A two-dimensional exciton on an ionized donor: a lower bound from the local energy, built term by term

Particles 1 and 2 move in the xy plane with masses 1 and 3 and charges −1 and 1, around a fixed particle 3 of charge 1. The distances of 1 and 2 from 3 are a and b, and from each other u. Throughout, ∇² stands for Σ∇ᵢ²/mᵢ and ∇f·∇g for Σ∇ᵢf·∇ᵢg/mᵢ, summed over the moving particles. E is the ground-state energy. In units with ħ = 1, in which the Coulomb energy of unit charges at unit distance is 1,
  H = −∇²/2 + V, with V = −1/a + 1/b − 1/u.
A large variational calculation gives E ≈ −2.1409 (computed), and the continuum starts at −2. The task is to prove a lower bound without a basis set.

The configurations are |a − b| ≤ u ≤ a + b. The cosines of the triangle's angles at 1, 2 and 3 are c₁ = (a² + u² − b²)/(2au), c₂ = (b² + u² − a²)/(2bu) and c = (a² + b² − u²)/(2ab). The lowest state is unique and has no nodes, so it is a function of a, b and u. With Δ = ∇²,
  |∇a|² = 1, |∇b|² = 1/3, |∇u|² = 4/3, ∇a·∇b = 0, ∇a·∇u = c₁, ∇b·∇u = c₂/3, Δa = 1/a, Δb = 1/(3b), Δu = 4/(3u).

The local energy of φ = exp(−S) is
  W = Hφ/φ = V + ΔS/2 − |∇S|²/2.
For any state ψ of this form, integration by parts gives ⟨ψ|H − W|ψ⟩ = ∫|∇ψ − ψ∇φ/φ|²/2 ≥ 0, so E ≥ inf W (Barta's inequality). Here S must be finite inside the region. It may have cusps, but no kink across a surface, which would add a delta function to W. W is concave in the coefficients of S, so optimizing them is a convex problem with one constraint for each configuration, and only a few constraints are active. Adding a multiple of f to S changes W at the rate Δf/2 − ∇S·∇f. It can raise the best bound by at most its coefficient times the sum of these rates, weighted by the active constraints' Lagrange multipliers. Limits are for ε → 0⁺. Where W diverges, the constraint is that its leading coefficient is not negative, and the rates are those of that coefficient. The rates use the printed coefficients. Multipliers and optimized values are only computed. The multipliers add up to 1, apart from those where W diverges, and negligible ones are left out. “Proved” means that W ≥ the bound, with its denominators cleared, was verified rigorously for all configurations by Bernstein subdivision. Proved bounds are rounded down, and the gaps and their percentages come from the bounds and E as printed.

Start with S = αa + βb + γu, for which
  W = (α − 2)/(2a) + (β + 6)/(6b) + (2γ − 3)/(3u) − α²/2 − β²/6 − 2γ²/3 − αγc₁ − βγc₂/3.
With γ = 1.5, β = 0 and α = 2, E ≥ −6.5 is proved, which leaves a gap of 4.4 to the computed E.
At the optimum, the active constraints are:
  (1) a = 1, b = 1/ε, u = 1/ε + 1 (particle 2 far away, in line on opposite sides of 3): W → −α²/2 − αγ − β²/6 − βγ/3 − 2γ²/3 + α/2 − 1, multiplier 0.5
  (2) a = 1/ε + 1, b = 1/ε, u = 1 (both far away, in line on the same side of 3): W → −α²/2 − αγ − β²/6 + βγ/3 − 2γ²/3 + 2γ/3 − 1, multiplier 0.5
  (3) a = ε, b = 1 + ε, u = 1 (particle 1 at 3, in line on the same side of 3): εW → α/2 − 1, multiplier 6.5
  (4) a = 1 + ε, b = 1, u = ε (particles 1 and 2 together): εW → 2γ/3 − 1, multiplier 5.5
Constraint (1) lies on a = ℓ, b = 1/ε, u = 1/ε + ℓ for some ℓ, where
  W → (α − 2)/(2ℓ) − (α + γ)²/2 − (β + γ)²/6.

Each new term comes from a scan of simple ones, with constants sized from the variational wave function. Every candidate in turn is added, with all the coefficients roughly optimized, and one is picked by how much of the gap it closes, with a penalty for a long Δf. The other candidates shown are sampled afterwards, favouring those that gain, but leaving out any that beat it or nearly tie. Pairs of the candidates shown are tried too, though some may be skipped. A pair is kept only if it looks clearly better than those tried that include the term picked and have no tiny coefficient. The search also tries dropping a term that it added earlier, or changing any constant in it. These tries are reported only when they are adopted.

Round 1. About 170 candidates are tried for a term δf, including these:
  f = u²/(a + b), Δf = 16/(3(a + b)) − u²/(a(a + b)²) − u²/(3b(a + b)²) − 4u(3c₁ + c₂)/(3(a + b)²) + 8u²/(3(a + b)³).
  f = bu/(b + u), Δf = −(2a²bu − 4b⁴ + 2b³u − bu³ − u⁴)/(3bu(b + u)³).
  f = (u − a)²/(0.5 + b)², Δf = −2(u − a)/(a(0.5 + b)²) + 8(u − a)/(3u(0.5 + b)²) + 2(7 − 6c₁)/(3(0.5 + b)²) − 2(u − a)²/(3b(0.5 + b)³) − 8c₂(u − a)/(3(0.5 + b)³) + 2(u − a)²/(0.5 + b)⁴.
  f = (u − a)/(3 + b), Δf = −1/(a(3 + b)) + 4/(3u(3 + b)) − (u − a)/(3b(3 + b)²) − 2c₂/(3(3 + b)²) + 2(u − a)/(3(3 + b)³).
  f = a/(10 + b + u), Δf = 1/(a(10 + b + u)) − a/(3b(10 + b + u)²) − 4a/(3u(10 + b + u)²) − 2c₁/(10 + b + u)² + 2a(5 + 2c₂)/(3(10 + b + u)³).
One more from the sample is left out, because its weighted sum of rates is unreliable.
With all the coefficients optimized again:
  f | rates at (1), (2), (3), (4) | weighted sum | best δ | bound
  u²/(a + b) | −4.5, 0, −0.5, 0 | −5.5 | −0.29 | −5.5
  bu/(b + u) | −1.1, −3.3, 0, 0.67 | 1.5 | 0.48 | −6.1
  (u − a)²/(0.5 + b)² | 0, 0, −0.44, −0.59 | −6.1 | no gain (meaning under about 1% of what is left to gain)
  (u − a)/(3 + b) | 0, 0, −0.125, 0.167 | 0.11 | no gain
  a/(10 + b + u) | 0, 0, 0.042, −0.0055 | 0.24 | no gain
Keep u²/(a + b), so that S = αa + βb + γu + δu²/(a + b).
With δ = −0.3, γ = 1.5, β = 1.2 and α = 1.82, E ≥ −5.6 is proved, which leaves a gap of 3.5.
At the optimum, the active constraints are:
  (1) a = 1/ε² + 1/ε, b = 1/ε², u = 1/ε (both far away, in line on the same side of 3): W → −α²/2 − αγ − β²/6 + βγ/3 − 2γ²/3, multiplier 0.71
  (2) a = 1/ε, b = 1/ε, u = 2/ε (both far away, in line on opposite sides of 3): W → −α²/2 − αγ − αδ − β²/6 − βγ/3 − βδ/3 − 2γ²/3 − 4γδ/3 − 2δ²/3, multiplier 0.29
  (3) a = 1, b = 1 + ε, u = ε (particles 1 and 2 together): εW → 2γ/3 − 1, multiplier 4.4
  (4) a = 0.137ε, b = 1.137ε, u = ε (both at 3, in line on the same side of 3): the coefficient of 1/ε in W, multiplier 0.88

Round 2. About 170 candidates are tried for a term ηf, including these:
  f = (u − a)²/(0.5 + b)².
  f = a/(1 + b + u), Δf = 1/(a(1 + b + u)) − a/(3b(1 + b + u)²) − 4a/(3u(1 + b + u)²) − 2c₁/(1 + b + u)² + 2a(5 + 2c₂)/(3(1 + b + u)³).
  f = b²/(1 + a + b + u), Δf = 4/(3(1 + a + b + u)) − b²/(a(1 + a + b + u)²) − 4b²/(3u(1 + a + b + u)²) − b(5 + 4c₂)/(3(1 + a + b + u)²) + 4b²(4 + 3c₁ + c₂)/(3(1 + a + b + u)³).
  f = (u − a)²/(1 + b)², Δf = −2(u − a)/(a(1 + b)²) + 8(u − a)/(3u(1 + b)²) + 2(7 − 6c₁)/(3(1 + b)²) − 2(u − a)²/(3b(1 + b)³) − 8c₂(u − a)/(3(1 + b)³) + 2(u − a)²/(1 + b)⁴.
  f = ln(0.5 + a), Δf = 2/(a(1 + 2a)²).
With all the coefficients optimized again:
  f | rates at (1), (2), (3), (4) | weighted sum | best η | bound
  (u − a)²/(0.5 + b)² | 0, 0, −0.59, 0 | −2.6 | no gain
  a/(1 + b + u) | 0, 0, −0.17, 3.6 | 2.4 | 0.94 | −4.5
  b²/(1 + a + b + u) | 1.8, 0.078, −0.074, 0 | 0.98 | 0.40 | −5.4
  (u − a)²/(1 + b)² | 0, 0, −0.33, 0 | −1.5 | no gain
  ln(0.5 + a) | 0, 0, 0, 7.3 | 6.4 | 0.80 | −3.8
Keep ln(0.5 + a), so that S = αa + βb + γu + δu²/(a + b) + η ln(0.5 + a).
With η = 0.8, δ = −0.7, γ = 1.7, β = 0.3 and α = 0.7, E ≥ −3.9 is proved, which leaves a gap of 1.8.
At the optimum, the active constraints are:
  (1) a = 0.28, b = 1/ε, u = 1/ε + 0.28 (particle 2 far away, in line on opposite sides of 3): multiplier 0.54
  (2) a = 0.56, b = 0.45, u = 0.11 (in line on the same side of 3): multiplier 0.3
  (3) a = 0.045, b = 0.145, u = 0.1 (in line on the same side of 3): multiplier 0.11
  (4) a = 0.147, b = 0.4, u = 0.347 (59° apart as seen from 3): multiplier 0.05

Round 3. About 170 candidates are tried for a term ζf, including these:
  f = ln(1 + b + u), Δf = 1/(3b(1 + b + u)) + 4/(3u(1 + b + u)) − (5 + 2c₂)/(3(1 + b + u)²).
  f = ln(2 − a + b + u), Δf = −1/(a(2 − a + b + u)) + 1/(3b(2 − a + b + u)) + 4/(3u(2 − a + b + u)) − 2(4 − 3c₁ + c₂)/(3(2 − a + b + u)²).
  f = u²/(1 + a + b + u), Δf = 16/(3(1 + a + b + u)) − u²/(a(1 + a + b + u)²) − u²/(3b(1 + a + b + u)²) − 4u(5 + 3c₁ + c₂)/(3(1 + a + b + u)²) + 4u²(4 + 3c₁ + c₂)/(3(1 + a + b + u)³).
  f = (u − a)²/(2 + a + u), Δf = −2(u − a)/(a(2 + a + u)) + 8(u − a)/(3u(2 + a + u)) + 2(7 − 6c₁)/(3(2 + a + u)) − (u − a)²/(a(2 + a + u)²) − 4(u − a)²/(3u(2 + a + u)²) − 4(u − a)/(3(2 + a + u)²) + 2(7 + 6c₁)(u − a)²/(3(2 + a + u)³).
  f = 1/(2 + a + u), Δf = −1/(a(2 + a + u)²) − 4/(3u(2 + a + u)²) + 2(7 + 6c₁)/(3(2 + a + u)³).
  f = ln(1 + a² + u²), Δf = 4(7 + a² + 3b²)/(3(1 + a² + u²)²).
With all the coefficients optimized again:
  f | rates at (1), (2), (3), (4) | weighted sum | best ζ | bound
  ln(1 + b + u) | 0, 2.0, 5.9, 0.21 | 1.3 | 0.34 | −3.57
  ln(2 − a + b + u) | 0, 2.8, −1.2, −0.39 | 0.69 | 1.8 | −3.24
  u²/(1 + a + b + u) | −2.0, 0.81, 2.0, 0.78 | −0.58 | −0.97 | −3.51
  (u − a)²/(2 + a + u) | −0.34, −1.4, 1.9, 1.0 | −0.34 | no gain
  1/(2 + a + u) | 0, 0.15, −3.7, −0.25 | −0.37 | −1.1 | −3.61
  ln(1 + a² + u²) | 0, −0.11, 4.7, 2.8 | 0.62 | 0.067 | −3.80
Keep ln(2 − a + b + u), so that S = αa + βb + γu + δu²/(a + b) + η ln(0.5 + a) + ζ ln(2 − a + b + u).
With ζ = 1.8, η = 0.5, δ = −0.35, γ = 0.63, β = −0.1 and α = 1.76, E ≥ −3.26 is proved, which leaves a gap of 1.1.
At the optimum, the active constraints are:
  (1) a = 0.24, b = 0.87, u = 1.01 (119° apart as seen from 3): multiplier 0.77
  (2) a = 0.86, b = 0.78, u = 0.08 (in line on the same side of 3): multiplier 0.15
  (3) a = 0.5, b = 1/ε + 0.5, u = 1/ε (particle 2 far away, in line on the same side of 3): multiplier 0.08
  (4) a = 0.22ε, b = 1.22ε, u = ε (both at 3, in line on the same side of 3): the coefficient of 1/ε in W, multiplier 0.36
Constraint (3) lies on a = ℓ, b = 1/ε + ℓ, u = 1/ε for some ℓ, where
  W → (α − δ − 2)/(2ℓ) − (β + γ + δ)²/6 + η/(2ℓ(0.5 + ℓ)) − η/(2(0.5 + ℓ)²) − (α − γ − 3δ + η/(0.5 + ℓ))²/2.

Round 4. About 170 candidates are tried for a term κf, including these:
  f = ab/(a + b + u), Δf = (a⁴ − 2a³b + a³u − 6ab³ + 3b⁴ + 3b³u)/(3abu(a + b + u)²).
  f = ab/(5 + a + b), Δf = a/(3b(5 + a + b)) + b/(a(5 + a + b)) − a/(5 + a + b)² − 3b/(5 + a + b)² + 8ab/(3(5 + a + b)³).
  f = ab/(0.5 + a + b), Δf = a/(3b(0.5 + a + b)) + b/(a(0.5 + a + b)) − a/(0.5 + a + b)² − 3b/(0.5 + a + b)² + 8ab/(3(0.5 + a + b)³).
  f = ln(0.2 + a), Δf = 5/(a(1 + 5a)²).
  f = (b − u)²/(2 + a), Δf = 2(b − u)/(3b(2 + a)) − 8(b − u)/(3u(2 + a)) + 2(5 − 2c₂)/(3(2 + a)) − (b − u)²/(a(2 + a)²) + 4c₁(b − u)/(2 + a)² + 2(b − u)²/(2 + a)³.
  f = au/(0.5 + a + u)², Δf = 4a/(3u(0.5 + a + u)²) + u/(a(0.5 + a + u)²) + 2c₁/(0.5 + a + u)² − 4a(2 + c₁)/(0.5 + a + u)³ − 2u(3 + 2c₁)/(0.5 + a + u)³ + 2au(7 + 6c₁)/(0.5 + a + u)⁴.
  f = (b − u)²/(1 + b + u), Δf = 2(b − u)/(3b(1 + b + u)) − 8(b − u)/(3u(1 + b + u)) + 2(5 − 2c₂)/(3(1 + b + u)) − (b − u)²/(3b(1 + b + u)²) − 4(b − u)²/(3u(1 + b + u)²) + 4(b − u)/(1 + b + u)² + 2(5 + 2c₂)(b − u)²/(3(1 + b + u)³).
With all the coefficients optimized again:
  f | rates at (1), (2), (3), (4) | weighted sum | best κ | bound
  ab/(a + b + u) | −0.36, −1.6, −0.84, 1.0 | −0.22 | −1.4 | −3.09
  ab/(5 + a + b) | −0.095, −0.19, −1.7, 0 | −0.24 | −1.2 | −3.08
  ab/(0.5 + a + b) | −0.53, −0.50, −1.7, 0 | −0.62 | −1.1 | −2.96
  ln(0.2 + a) | −3.65, −2.47, −3.42, 11.4 | 0.65 | 0.066 | −3.22
  (b − u)²/(2 + a) | 0.23, −1.3, −0.75, 0 | −0.078 | no gain
  au/(0.5 + a + u)² | −0.40, 1.2, 0, 0 | −0.13 | no gain
  (b − u)²/(1 + b + u) | 0.18, −2.8, 0, 0 | −0.28 | no gain
Keep ab/(0.5 + a + b), so that S = αa + βb + γu + δu²/(a + b) + η ln(0.5 + a) + ζ ln(2 − a + b + u) + κab/(0.5 + a + b).
With κ = −1.1, ζ = 2.5, η = 0.5, δ = −0.25, γ = 0.27, β = −0.3 and α = 2.29, E ≥ −2.99 is proved, which leaves a gap of 0.85.
At the optimum, the active constraints are:
  (1) a = 0.14, b = 0.61, u = 0.65 (100° apart as seen from 3): multiplier 0.58
  (2) a = 1.26, b = 1.15, u = 0.15 (5° apart as seen from 3): multiplier 0.27
  (3) a = 1/ε², b = 1/ε, u = 1/ε² + 1/ε (both far away, in line on opposite sides of 3): W → −α²/2 − αγ − αδ − β²/6 − βγ/3 − βδ/3 − βκ/3 − 2γ²/3 − 4γδ/3 − γκ/3 − 2δ²/3 − δκ/3 − κ²/6, multiplier 0.08
  (4) a = 0.21, b = 1/ε + 0.21, u = 1/ε (particle 2 far away, in line on the same side of 3): multiplier 0.07

Round 5. About 160 candidates are tried for a term νf, including these:
  f = ln(5 + u²), Δf = 80/(3(5 + u²)²).
  f = ln(10 + a² + b² + u²), Δf = 4(80 + 3a² + 9b²)/(3(10 + a² + b² + u²)²).
  f = a²/(3 + a + b + u), Δf = 4/(3 + a + b + u) − a²/(3b(3 + a + b + u)²) − 4a²/(3u(3 + a + b + u)²) − a(5 + 4c₁)/(3 + a + b + u)² + 4a²(4 + 3c₁ + c₂)/(3(3 + a + b + u)³).
  f = b²/(1 + b), Δf = 4/(3(1 + b)) − 5b/(3(1 + b)²) + 2b²/(3(1 + b)³).
  f = ab/(a + b), Δf = (a − b)(a³ − 3b³)/(3ab(a + b)³).
With all the coefficients optimized again:
  f | rates at (1), (2), (3), (4) | weighted sum | best ν | bound
  ln(5 + u²) | 0.018, 0.37, 0, 0 | 0.11 | 0.13 | −2.95
  ln(10 + a² + b² + u²) | 0.15, −0.085, 0, 0 | 0.064 | no gain
  a²/(3 + a + b + u) | 0.29, −0.77, −1.4, 0 | −0.15 | −2.5 | −2.74
  b²/(1 + b) | −0.0081, 0.25, 0.46, 0.093 | 0.11 | 3.1 | −2.82
  ab/(a + b) | −0.013, −0.47, 0.46, 0.0067 | −0.097 | −0.50 | −2.92
Keep a²/(3 + a + b + u), so that S = αa + βb + γu + δu²/(a + b) + η ln(0.5 + a) + ζ ln(2 − a + b + u) + κab/(0.5 + a + b) + νa²/(3 + a + b + u).
With ν = −2.5, κ = −1.4, ζ = 2.3, η = −0.04, δ = −0.25, γ = 0.36, β = −0.2 and α = 3.35, E ≥ −2.76 is proved, which leaves a gap of 0.62.

In all, S = 3.35a − 0.2b + 0.36u − 0.25u²/(a + b) − 0.04 ln(0.5 + a) + 2.3 ln(2 − a + b + u) − 1.4ab/(0.5 + a + b) − 2.5a²/(3 + a + b + u)
gives E ≥ −2.76. The gap is 14% of the first one, and 440% of the binding energy. Optimized, all the terms give −2.74, and leaving out one that was added earlier would give:
  without u²/(a + b): −3.33
  without ln(0.5 + a): −2.74
  without ln(2 − a + b + u): −3.44
  without ab/(0.5 + a + b): −3.24